Delsarte–Yudin bounds for 20 axes on ℝP² with the frame potential (1 − r²)^(3/2)

N = 20 undirected axes in ℝ³ act as classical particles. Two at an angle θ have the distance r = sin θ. The energy E sums (1 − r²)^(3/2) over all 190 pairs, and E₀ is its minimum. Particles may coincide.

Bounds are rounded outwards (lower ones down, upper ones up). Gaps and the slack on the trial come from the printed bounds.

With t = cos²θ, a pair has f(t) = t^(3/2). The zonal polynomials of ℝP² are P₁ = (3t − 1)/2, P₂ = (35t² − 30t + 3)/8, P₃ = (231t³ − 315t² + 105t − 5)/16, P₄ = (6435t⁴ − 12012t³ + 6930t² − 1260t + 35)/128, P₅ = (46189t⁵ − 109395t⁴ + 90090t³ − 30030t² + 3465t − 63)/256, … By the addition theorem, each structure factor S_k = 1 + (1/10) Σ_pairs P_k(t) is a sum of squares. For h = Σ c_k P_k,
E = 200 c₀ − 10 h(1) + Σ_pairs (f − h) + 10 Σ_(k≥1) c_k S_k,
so E₀ ≥ 200 c₀ − 10 h(1) if h ≤ f and c₁, c₂, … ≥ 0. Numerically f = 0.250 + 0.625 P₁ + 0.141 P₂ − 0.0203 P₃ + 0.00664 P₄ − 0.00293 P₅ + 0.00153 P₆ + … The negative P₃ term rules out h = f.

Linear programs find h, and interval arithmetic proves h ≤ f. The dual optimum (uncertified) gives a particle w partners at each contact point t, and its first negative S_k shows the least degree worth trying next.
degree | t (w) with w ≥ 0.01 | f(t) | lower bound | next S_k ≤ −0.002 (k ≤ 30) | seconds
1 | 0.298 (19) | 0.163 | 30.94 | S₂ = −5.7 | 0.06
2 | 0.2 (16.7), 1 (2.3) | 0.089, 1 | 38.240 | – | 0.04

The best of 300 descents puts the particles on 6 sites, to within r = 0.02: 2 sites holding 4 and 4 sites holding 3. Pairs of sites lie at t = 0.165 (×1), 0.172 (×1), 0.174 (×4), 0.210 (×4), 0.220 (×4), 0.254 (×1). Its S_k start 0.027, 0.20, 8.7, 0.11, 2.9, 6.6. Its verified energy gives 38.240 ≤ E₀ ≤ 38.698. Random positions average 47.500, so the correlation energy (the amount that the upper bound saves) is 8.802. Relative to the correlation energy, the gap is 88% at degree 1 and 5.2% at 2.

A short certificate is exactly
h = 0.24119 + 0.6253 P₁ + 0.1335 P₂,
with h ≤ f proved on 11 subintervals. It has h(1) = 0.99999 against f(1) = 1, so E₀ ≥ 38.238. Its slack on the trial is 0.460. From unrounded values, the S_k supply 93.7% of that, including S₁ (36.8%) and S₂ (56.9%). The table shares out the rest, assigning the trial's pairs to the nearest local minimum of f − h.
t | P₁, P₂ | f | h | pairs | share of slack
0.2 | −0.2, −0.2 | 0.08944 | 0.08943 | 166 | 6.2%
1 | 1, 1 | 1.00000 | 0.99999 | 24 | 0.1%

The same h gives E₀ ≥ 0.120595N² − 0.499995N for every N.
N | lower | trial's sites × occupancy | upper
18 | 30.07287 | 6×3 | 30.07477
19 | 34.034 | 1×4 + 5×3 | 34.327
20 | 38.238 | 2×4 + 4×3 | 38.698
21 | 42.682 | 3×4 + 3×3 | 43.187
22 | 47.368 | 4×4 + 2×3 | 47.820

Must particles come close? If all pairs have r ≥ r₀, h ≤ f is only needed there, and degree 30 gives E ≥ 38.355 for r₀ = 0.1, E ≥ 38.668 for r₀ = 0.2 and E ≥ 39.125 for r₀ = 0.3. The last exceeds the upper bound, so every ground state has a pair with r < 0.3.